Exactly solvable pieces for the spin-1/2 Heisenberg model on a bond-depleted honeycomb lattice, J = (1, 1, 2/3, −3/4)

Spins 1/2 sit on an infinite honeycomb lattice with 1/12 of its bonds removed. Its 2D cell has eight sites (A1 to A4, B1, B2, C1, C2), and B2(0,−1) is B2 shifted by (0,−1) cells. Each cell's eleven bonds form four symmetry classes:
class 1, J₁ = 1: A1–C1, A2–C2, A3–C2, A4–C1 (making three-site paths)
class 2, J₂ = 1: A1–B1, A2–B2, A3–B2(0,−1), A4–B1(0,−1) (making three-site paths)
class 3, J₃ = 2/3: A1–A2, A3–A4 (making dimers)
class 4, J₄ = −3/4: B1–B2(1,0) (making dimers)
H = Σ J Sᵢ·Sⱼ counts each bond once, with ħ = 1. Bound the ground-state energy per site, e.

Decimal bounds are rounded outwards (lower ones down, upper ones up). Gaps and percentages come from the printed numbers.

Let cₖ be the mean of ⟨S·S⟩ over class k. The classes have 1/2, 1/2, 1/4 and 1/8 bonds per site, so e = (1/2)c₁ + (1/2)c₂ + (1/6)c₃ − (3/32)c₄. An operator inequality on a small piece, averaged over its symmetry copies, constrains c₁, c₂, c₃ and c₄ in any state. Minimizing e under such constraints gives a lower bound. A piece's sites are numbered as listed, and a sum of spins shares its letter with its quantum number.

Single bonds allow −3/4 ≤ c₁, c₂, c₃, c₄ ≤ 1/4, so e ≥ −115/128, with the optimum c = (−3/4, −3/4, −3/4, 1/4).

Stars.
(a) On the two-arm star {A1, B1, C1}, K = S₂+S₃ and T = S₁+K give S₁·K = (1/2)T(T+1) − (1/2)K(K+1) − 3/8, with minimum −1 at (K, T) = (1, 1/2) (next 0 at (0, 1/2), then 1/2 at (1, 3/2)). Its bonds 1–3 (class 1) and 1–2 (class 2) give c₁ + c₂ ≥ −1, which the last optimum's −3/2 violates.
(b) On the three-arm star {A1, A2, B1, C1}, K = S₂+S₃+S₄ and T = S₁+K give S₁·K = (1/2)T(T+1) − (1/2)K(K+1) − 3/8, with minimum −5/4 at (K, T) = (3/2, 1) (next −3/4 at (1/2, 0), then 1/4 at (1/2, 1)). Its bonds 1–4 (class 1), 1–3 (class 2) and 1–2 (class 3) give c₁ + c₂ + c₃ ≥ −5/4, which the last optimum's −9/4 violates.
By c₄ ≤ 1/4, (a) and (b), e = (3/32)(−c₄) + (1/3)(c₁ + c₂) + (1/6)(c₁ + c₂ + c₃) ≥ −3/128 − 1/3 − 5/24 = −217/384, now at c = (−1/2, −1/2, −1/4, 1/4).

Trial states give upper bounds.
Put A2, A3, B1 and C1 down and A1, A4, B2 and C2 up, reversing with each step along the first axis. Then 4 of 4, 4 of 4, 2 of 2 and 0 of 1 bonds are antiparallel, so c = (−1/4, −1/4, −1/4, 1/4) and e ≤ −121/384 < −0.3151.
On each antiparallel bond, with i up and j down, now apply exp(−2iθ SˣᵢSʸⱼ), and write s = sin θ, u = cos θ. These gates commute, and a partner of spin S shortens a site's mean spin by u^(2S). Summing 2S over a site's partners gives m = 3 (A1, A2, A3, A4) and 2 (B1, B2, C1, C2). With g = uᵐ⁻¹, a gated bond's ⟨S·S⟩ is multiplied by gᵢgⱼ + s(gᵢ + gⱼ), and any other's by u^(2S) for each partner that its ends don't share:
  c₁ = −(1/4)u³ − (1/4)su − (1/4)su²
  c₂ = −(1/4)u³ − (1/4)su − (1/4)su²
  c₃ = −(1/4)u⁴ − (1/2)su²
  c₄ = (1/4)u⁴
At s = 0.4, c ≈ (−0.3681, −0.3681, −0.3444, 0.1764) and e ≤ −0.4420.
Or isolate the bonds {A1, B1}, {A2, B2}, {A3, C2} and {A4, C1}, repeated in every cell. Rotation-averaged ground states make all other bonds vanish. So e ≤ (−4 × 3/4)/8 = −3/8 = −0.375.

Each row keeps the pieces above it, except in the last column. Gaps run from the exact fractions above to the −0.4420 of the gated state, relative to its magnitude.
pieces added | inequalities kept for these pieces (the strongest for each left side) | e ≥ | gap | e ≥ from these and single bonds
single bonds | 8 | −0.8985 | 103% | −0.8985
stars | 8 | −0.5652 | 28% | −0.5652
Of the inequalities kept in all rows together, six aren't printed above, as no bound in the table needs them.

So −0.5652 ≤ e ≤ −0.4420. The gated state leaves slack 0.0736 in c₄ ≤ 1/4, 0.2638 in (a) and 0.1694 in (b). Multiplied by 3/32, 1/3 and 1/6, that is 6%, 71% and 23% of the gap of 0.1232. With e ≤ −0.4420, the inequalities above force c₁ ≤ 0.120; c₂ ≤ 0.120; c₃ ≥ −0.620.